Ising model on the fcc lattice, with J₁ and J₅

The infinite fcc lattice consists of the integer points (x, y, z) with x + y + z even, with metric R² = x² + y² + z². Each site has a spin σ = ±1, and H = Σ J σᵢσⱼ, counting each pair once, with couplings labelled by symmetry class.

class | R² | example | pairs per site
1 | 2 | (0,0,0) to (1,1,0) | 6
5 | 10 | (0,0,0) to (3,1,0) | 12

Bound the ground-state energy per site, E₀, for (J₁, J₅) = (2, 1), (−1, 1), (3, −2), (5, −2) and (6, −1).

With spatial averages C = ⟨σᵢσⱼ⟩, the energy per site is E = 6J₁C₁ + 12J₅C₅. An inequality that holds in every state of a small cluster can be averaged over all the cluster's symmetry images. That makes it a linear constraint on these moments in any configuration, periodic or not. Below, a, b, c, … are the values on a cluster's sites, in order, and brackets give the classes of their pairs. Each step adds a constraint that the last optimum violates, and minimizes E again. The steps were picked from a wider search, with the final certificate known.

For (2, 1), E = 12C₁ + 12C₅. Term by term, E ≥ −24 at the moments (C₁, C₅) = (−1, −1).
On the triangle a (0,0,0), b (3,1,0), c (0,1,1) [ac in class 1; ab, bc in 5], ⟨(a+b+c)²⟩ = 3 + 2C₁ + 4C₅ ≥ 1, as the sum is odd, so L₁ = 1 + C₁ + 2C₅ ≥ 0. It was −2 at the last optimum; now linear programming gives E ≥ −12 at (−1, 0).
On the equilateral triangle a (0,0,0), b (1,1,0), c (1,0,1) [all pairs in class 1], (a+b+c)² ≥ 1 gives L₂ = 1 + 3C₁ ≥ 0. It was −2; now E ≥ −8 at (−1/3, −1/3).
The certificate is E + 8 = 6L₁ + 2L₂, in which no term is negative. From above, a search of periodic cells suggests σ = −1 only where y ≡ 0 mod 2 (2-site cell, L1₀ order). Per cell 8 of 12 and 16 of 24 pairs are antiparallel, which matches the optimum, so E₀ = −8.
Relative to the ordering energy (a uniformly random configuration’s energy minus this one’s), 8, the gap went 200%, 50%, 0, and dropping one constraint reopens it to 100% (L₁) or 50% (L₂). For general couplings the multipliers are 6J₅ on L₁ and 2J₁ − 2J₅ on L₂. Varying J₅ alone, the proof holds for 0 ≤ J₅ ≤ 2.

For (−1, 1), E = −6C₁ + 12C₅. With L₁ and L₂, E ≥ −18 at (1, −1).
On a (0,0,0), b (−1,1,0), c (2,0,0), d (1,3,0) [ab in 1; bc, cd, da in 5], one of a = b, b ≠ c, c ≠ d, d ≠ a must fail. Their failure rates obey (1 − C₁)/2 + 3(1 + C₅)/2 ≥ 1, or L₃ = 2 − C₁ + 3C₅ ≥ 0. It was −2; now E ≥ −10 at (1, −1/3).
On a (0,0,0), b (1,1,0), c (3,1,0), d (0,2,0) [ab, bd in 1; ad, bc in a further class 2, with R² = 4; ac, cd in 5], ⟨(a−b+c+d)²⟩ = 4 − 4C₁ + 4C₅, so L₄ = 1 − C₁ + C₅ ≥ 0. It was −1/3; now E ≥ −9 at (1/2, −1/2).
The certificate is E + 9 = 3L₃ + 3L₄. Take σ = −1 only where x + y − z ≡ 0, 2 mod 8 (4-site cell). Per cell 6 of 24 and 36 of 48 pairs are antiparallel, which matches the optimum, so E₀ = −9.
Relative to the ordering energy, 9, the gap went 100%, 11%, 0, and dropping one constraint reopens it to 11% (L₃) or 11% (L₄). As C₅ = −1/2 + (1/2)L₃ − (1/2)L₄, any configuration within ε of E₀ has −1/2 − (1/6)ε ≤ C₅ ≤ −1/2 + (1/6)ε.

For (3, −2), E = 18C₁ − 24C₅. With L₁ to L₄, E ≥ −30 at (−1/3, 1).
On the sites of L₁, (a−b+c)² ≥ 1 gives L₅ = 1 + C₁ − 2C₅ ≥ 0. It was −4/3; now E ≥ −14 at (−1/3, 1/3).
On a (0,0,0), b (2,0,0), c (1,1,0), d (1,3,0), e (1,0,1) [ac, ae, bc, be, ce in 1; ab, cd in 2; ad, bd, de in 5], ⟨(a+b+c−d+e)²⟩ = 5 + 10C₁ − 6C₅ ≥ 1, so L₆ = 2 + 5C₁ − 3C₅ ≥ 0. It was −2/3; now E ≥ −90/7 at (−1/7, 3/7).
On a (1,0,−1), b (0,0,0), c (2,0,0), d (1,1,0), e (1,3,0), f (1,0,1) [ab, ac, ad, bd, bf, cd, cf, df in 1; af, bc, de in 2; ae, be, ce, ef in 5], ⟨(a+b+c+d−2e+f)²⟩ = 9 + 16C₁ − 16C₅ ≥ 1, so L₇ = 1 + 2C₁ − 2C₅ ≥ 0. It was −1/7; now E ≥ −12 at (0, 1/2).
On a (1,0,−3), b (1,0,−1), c (1,−3,0), d (1,−1,0), e (−2,0,0), f (0,0,0), g (2,0,0), k (4,0,0), l (1,1,0), m (1,3,0), o (1,0,1), p (1,0,3), add these lines, whose means follow the arrows:
  8(bd + bf + bg + bl + df + dg + do + fl + fo + gl + go + lo) → 96C₁
  −5(ad + af + ag + al + bc + be + bk + bm + cf + cg + co + de + dk + dp + el + eo + fm + fp + gm + gp + kl + ko + lp + mo) → −120C₅
  8(bo + dl + fg) − 4(ab + cd + ef + gk + lm + op) → 0, in class 2
Over 2¹² states the least sum is −56, so L₈ = 7 + 12C₁ − 15C₅ ≥ 0. It was −1/2; now E ≥ −34/3 at (1/9, 5/9).
The certificate is E + 34/3 = 2L₅ + (4/3)L₈. Take σ = +1 only where z ≡ 0 mod 3 (3-site cell). Per cell 8 of 18 and 8 of 36 pairs are antiparallel, which matches the optimum, so E₀ = −34/3.
Relative to the ordering energy, 34/3, the gap went 165%, 24%, 13%, 5.9%, 0, and dropping one constraint reopens it to 5.9% (L₅) or 5.9% (L₈). For general couplings the multipliers are −10J₁ − 16J₅ on L₅ and (4J₁ + 4J₅)/3 on L₈. Varying J₅ alone, the proof holds for −3 ≤ J₅ ≤ −15/8. Below −3 the structure is beaten by σ = +1 everywhere, with moments (1, 1).

For (5, −2), E = 30C₁ − 24C₅. With L₁ to L₈, E ≥ −27/2 at (−1/4, 1/4).
On a (0,−1,−1), b (−1,0,−1), c (1,0,−1), d (0,1,−1), e (−1,−1,0), f (1,−1,0), g (0,0,0), k (2,0,0), l (−1,1,0), m (0,2,0), o (0,−1,1), p (−1,0,1), r (2,1,1), s (1,2,1), t (0,0,2), u (1,1,2), add:
  3(ag + bg + eg) + 2(ab + ae + be + cg + dg + fg + gl + go + gp + rs + ru + su) + ac + af + bd + bl + cd + cf + dl + eo + ep + fo + kr + lp + ms + op + tu − (ck + dm + fk + lm + ot + pt) → 42C₁
  −(am + at + bk + bt + ct + cu + dt + du + ek + em + fm + fs + kl + kp + lr + mo + os + pr) → −18C₅
  ad + ao + bc + bp + ef + el − 2(gk + gm + gt) → 0, in class 2
  al + ap + bf + bo + ce + cl + co + de + df + dp + fp + ks + ku + lo + mr + mu + rt + st − (ak + bm + cm + cr + dk + ds + et + fr + ft + gr + gs + gu + ko + ls + lt + mp + ou + pu) → 0, in a further class 3, with R² = 6
  cp + do + fl + km + kt + mt − (cs + dr + fu + lu + or + ps) → 0, in a further class 4, with R² = 8
Over 2¹⁶ states the least sum is −12, so L₉ = 2 + 7C₁ − 3C₅ ≥ 0. It was −1/2; now E ≥ −290/23 at (−3/23, 25/69).
The certificate is E + 290/23 = (26/23)L₈ + (54/23)L₉. Take σ = −1 only where 3x + 9y − z ≡ 0, 2, 6, 8, 14, 20 mod 24 (12-site cell). Per cell 38 of 72 and 44 of 144 pairs are antiparallel, and the moments are (−1/18, 7/18), so −290/23 ≤ E₀ ≤ −11. The gap, (26/23)·(1/2) + (54/23)·(4/9) = 37/23, comes from L₈ = 1/2 and L₉ = 4/9. The search did not close it.
Relative to the ordering energy, 11, the gap went 23%, 15%, and dropping one constraint widens it to 16% (L₈) or 23% (L₉). The simpler choice of σ = +1 only where z ≡ 0 mod 3 (3-site cell) has moments (1/9, 5/9), so the certificate's nonzero term is L₉ = 10/9, and it lies (54/23)·(10/9) = 60/23 above the lower bound.

For (6, −1), E = 36C₁ − 12C₅. With L₁ to L₉, E ≥ −32/3 at (−1/3, −1/9).
On a cluster of 16 sites, optimized weights (not listed), checked on all 2¹⁶ states, give L₁₀ = 5 + 19C₁ − 5C₅ ≥ 0. It was −7/9; now E ≥ −108/11 at (−5/22, 3/22).
The certificate is E + 108/11 = (24/11)L₉ + (12/11)L₁₀. Take σ = −1 only where 7x − z ≡ 0, 1, 3, 4, 6, 9, 11, 13, 14, 16, 19, 22 mod 24 (24-site cell). Per cell 92 of 144 and 160 of 288 pairs are antiparallel, and the moments are (−5/18, −1/9), so −108/11 ≤ E₀ ≤ −26/3. The gap, (24/11)·(7/18) + (12/11)·(5/18) = 38/33, comes from L₉ = 7/18 and L₁₀ = 5/18. The search did not close it.
Relative to the ordering energy, 26/3, the gap went 23%, 13%, and dropping one constraint widens it to 19% (L₉) or 23% (L₁₀). The simpler choice of σ = +1 only where 5y + 3z ≡ 0, 1, 2, 6, 7, 10, 11 mod 15 (15-site cell) has moments (−1/5, 1/9), so the certificate's nonzero terms are L₉ = 4/15 and L₁₀ = 29/45, and it lies (24/11)·(4/15) + (12/11)·(29/45) = 212/165 above the lower bound.

The searches whose results were kept took 6 s.